Temple and Schur bounds for Mn₄ as a butterfly

Sites 1, 2 are Mn⁴⁺ (s = 3/2); sites 3, 4 are Mn³⁺ (s = 2). H = Σ J Sᵢ·Sⱼ over 5 bonds (model values, cm⁻¹):
J = 70 on 1–4
J = 60 on 2–3, 2–4
J = 40 on 1–3
J = −10 on 1–2
Bound E(S), the lowest energy of total spin S, and find the ground state's spin.

Bounds are rounded outwards (lower ones down, upper ones up), and the squared elements w and the terms of Schur's sum are rounded up. Errors and differences come from the printed numbers.

With S(…) summing spins, H is H₀ = −10 S₁·S₂ + 60 S(1,2)·S(3,4) plus V = −20 S₁·S₃ + 10 S₁·S₄. If S(1,2) and S(3,4) have spins a and b, H₀ has Kambe's levels ε = −35 a(a+1) − 30 b(b+1) + 30 S(S+1) + 37.5. Piece by piece,
  −20 S₁·S₃ ≥ −20×(3/2)×2 = −60
  10 S₁·S₄ ≥ −10×(3/2)×(2 + 1) = −45
So V ≥ −60 − 45 = −105.

By Weyl, a sector's nth level is at least its nth ε − 105; ρ is this bound for n = 2. Its first Kambe state has ⟨H⟩ = η ≥ E, where each bond of V adds J × projection factors × the dot product of the groups it joins. V's squared elements w to other states follow from 6j symbols, and only nonzero ones are listed. Temple gives E ≥ η − Σw/(ρ − η) if η < ρ. The Schur complement gives E ≥ L if L < ρ and Σ w/(ε − 105 − L) ≤ η − L.

S = 1, 10 multiplets: (a, b) = (3, 4) at ε = −922.5, (3, 3) at −682.5, (3, 2) at −502.5, (2, 3) at −472.5, …
  η = −922.5 − 20×(1/2)×(1/2)×(−15) + 10×(1/2)×(1/2)×(−15) = −885, and ρ = −787.5.
  To (3, 3) at −682.5: w = (−20 − 10)²×27/112 < 217
  To (2, 3) at −472.5: w = (−20 − 10)²×27/28 < 867.9
  Temple: E ≥ −885 − 1084.9/97.5 ≥ −896.13.
  Schur: L = −889.9 works, as 217/102.4 + 867.9/312.4 ≤ 2.12 + 2.779 = 4.899 ≤ 4.9.

S = 2, 13 multiplets: (a, b) = (3, 4) at ε = −802.5, (2, 4) at −592.5, (3, 3) at −562.5, (3, 2) at −382.5, …
  η = −802.5 − 20×(1/2)×(1/2)×(−13) + 10×(1/2)×(1/2)×(−13) = −770, and ρ = −697.5.
  To (2, 4) at −592.5: w = (−20 + 10)²×5/8 = 62.5
  To (3, 3) at −562.5: w = (−20 − 10)²×75/112 < 602.7
  To (2, 3) at −352.5: w = (−20 − 10)²×45/56 < 723.3
  Temple: E ≥ −770 − 1388.5/72.5 ≥ −789.16.
  Schur: L = −778.46 works, as 62.5/80.96 + 602.7/110.96 + 723.3/320.96 ≤ 0.772 + 5.432 + 2.254 = 8.458 ≤ 8.46.

S = 0, 4 multiplets: (a, b) = (3, 3) at ε = −742.5, (2, 2) at −352.5, (1, 1) at −92.5, (0, 0) at 37.5.
  η = −742.5 − 20×(1/2)×(1/2)×(−12) + 10×(1/2)×(1/2)×(−12) = −712.5, and ρ = −457.5.
  To (2, 2) at −352.5: w = (−20 − 10)²×9/5 = 1620
  Temple: E ≥ −712.5 − 1620/255 ≥ −718.86.
  Schur: L = −718.71 works, as 1620/261.21 ≤ 6.202 ≤ 6.21.

Diagonalization certifies −888.0128 ≤ E(1) ≤ −888.0127. Errors from that upper end, relative to η − E ≈ −885 + 888.0127 = 3.0127, with Schur and Ritz keeping the lowest Kambe states exactly:
  Weyl: ≥ −1027.5 (4630%)
  Temple: ≥ −896.13 (269%)
  1 state: ≥ −889.9 (63%), ≤ −885 (100%)
  2 states: ≥ −888.80 (26%), ≤ −885.93 (69%)
  3 states: ≥ −888.80 (26%), ≤ −885.94 (69%)
  5 states: ≥ −888.0157 (0.10%), ≤ −887.995 (0.59%)
  9 states: ≥ −888.0128 (<0.01%), ≤ −888.0126 (<0.01%)

For other spins Weyl gives E(3) ≥ −727.5 from (3, 4), E(4) ≥ −487.5 from (3, 4), E(5) ≥ −187.5 from (3, 4), and no less for the rest. So S = 1 is lowest, by between −778.46 + 888.0127 = 109.5527 and −770 + 888.0128 = 118.0128 cm⁻¹.